A quantum dot with 10 nuclei, in a field

An electron spin 1/2 has H = 800 Sᶻ + Σ A S·I (model values, MHz) with 4 × ¹¹⁵In (I = 9/2, A = 24) and 6 × ¹¹⁵In (I = 9/2, A = 12). Bound the lowest energy E at M = Sᶻ + Σ Iᶻ = −63/2, 1/2 and 45/2.

Bounds are rounded outwards (lower ones down, upper ones up), and the pieces' minima and the coefficients in Hψ/ψ are rounded down. Gains and percentages come from the printed bounds.

A star of bonds has no sign problem, so by Perron–Frobenius each group's total spin K is maximal in the lowest state, K = (18, 27). Give each a piece A S·K + βSᶻ − μm, with m = Sᶻ + Kᶻ. These sum to H − μM if Σβ = 800 + μ, and then E ≥ μM + the sum of their minima. Their lower Breit–Rabi levels are −A/4 − μm − ½√(A²(K+½)² + 2Aβm + β²), or AK/2 ± β/2 − μm in the stretched states m = ±(K+½). With μ = 0, β = (533, 267) gives E ≥ −487.909 − 298.805 = −786.714 at every M.

Barta's bound is E ≥ min Hψ/ψ for any ψ > 0, with the off-diagonal elements made negative. View a group as 2K qubits with n up, and take ψ = Π zⁿ. To the diagonal energy, flip-flops add −Σ|A|z(2K − n)/2 with the electron up, and −Σ|A|n/(2z) with it down.

M = −63/2. The basis state Sᶻ = −1/2, Kᶻ = (−4, −27) gives E ≤ −(800 − 24×4 − 12×27)/2 = −190. With μ = −11 the minima are:
  A = 24, β = 416, at m = −17/2: −6 − 93.5 − ½√(444² − 169728 + 416²) ≥ −323.367
  A = 12, β = 373, at m = −47/2: −3 − 258.5 − ½√(330² − 210372 + 373²) ≥ −358.528
So E ≥ −323.367 − 358.528 + 346.5 = −335.395. With z = (0.917, 0.314), Hψ/ψ is at least:
  electron up, Σn = 13: −475.88 + 23.004n₁ + 7.884n₂, least at (0, 13): −373.388
  electron down, Σn = 14: −22 − 25.087n₁ − 25.109n₂, least at (0, 14): −373.526
So E ≥ −373.526 by Barta. Diagonalizing 29 states certifies [−329.235, −329.234], with ⟨Kᶻ⟩ ≈ (−8.18, −23.08).

M = 1/2. The basis state Sᶻ = −1/2, Kᶻ = (18, −17) gives E ≤ −(800 + 24×18 − 12×17)/2 = −514. With μ = −6 the minima are:
  A = 24, β = 318, at m = 13/2: −6 + 39 − ½√(444² + 99216 + 318²) ≥ −282.229
  A = 12, β = 476, at m = −19/2: −3 − 57 − ½√(330² − 108528 + 476²) ≥ −298.196
So E ≥ −282.229 − 298.196 − 3 = −583.425. With z = (2.1, 2.2), Hψ/ψ is at least:
  electron up, Σn = 45: −1598 + 37.2n₁ + 19.2n₂, least at (0, 45): −734
  electron down, Σn = 46: −22 − 17.715n₁ − 8.728n₂, least at (36, 10): −747.02
So E ≥ −747.02 by Barta. Diagonalizing 74 states certifies [−578.327, −578.326], with ⟨Kᶻ⟩ ≈ (8.35, −7.45).

M = 45/2. The basis state Sᶻ = −1/2, Kᶻ = (18, 5) gives E ≤ −(800 + 24×18 + 12×5)/2 = −646. With μ = −4.6 the minima are:
  A = 24, β = 251, at m = 27/2: −6 + 62.1 − ½√(444² + 162648 + 251²) ≥ −269.010
  A = 12, β = 544.4, at m = 15/2: −3 + 34.5 − ½√(330² + 97992 + 544.4²) ≥ −323.206
So E ≥ −269.010 − 323.206 − 103.5 = −695.716. With z = (4.57, 10.1), Hψ/ψ is at least:
  electron up, Σn = 67: −5224.64 + 66.84n₁ + 66.6n₂, least at (13, 54): −759.32
  electron down, Σn = 68: −22 − 14.626n₁ − 6.595n₂, least at (36, 32): −759.576
So E ≥ −759.576 by Barta. Diagonalizing 47 states certifies [−690.470, −690.469], with ⟨Kᶻ⟩ ≈ (14.13, 8.82).

Each bound's distance from the upper end of E's enclosure, relative to that end's gain below the basis state. The last two bounds optimize a log ψ that is quadratic in the n's:
M | gain | pieces | Barta | quadratic, lower | quadratic, upper
−63/2 | 139.234 | 4.4% | 32% | −329.313 (0.057%) | −329.234 (<0.01%)
1/2 | 64.326 | 7.9% | 262% | −582.57 (6.6%) | −578.320 (<0.01%)
45/2 | 44.469 | 12% | 155% | −699.57 (20%) | −690.455 (0.031%)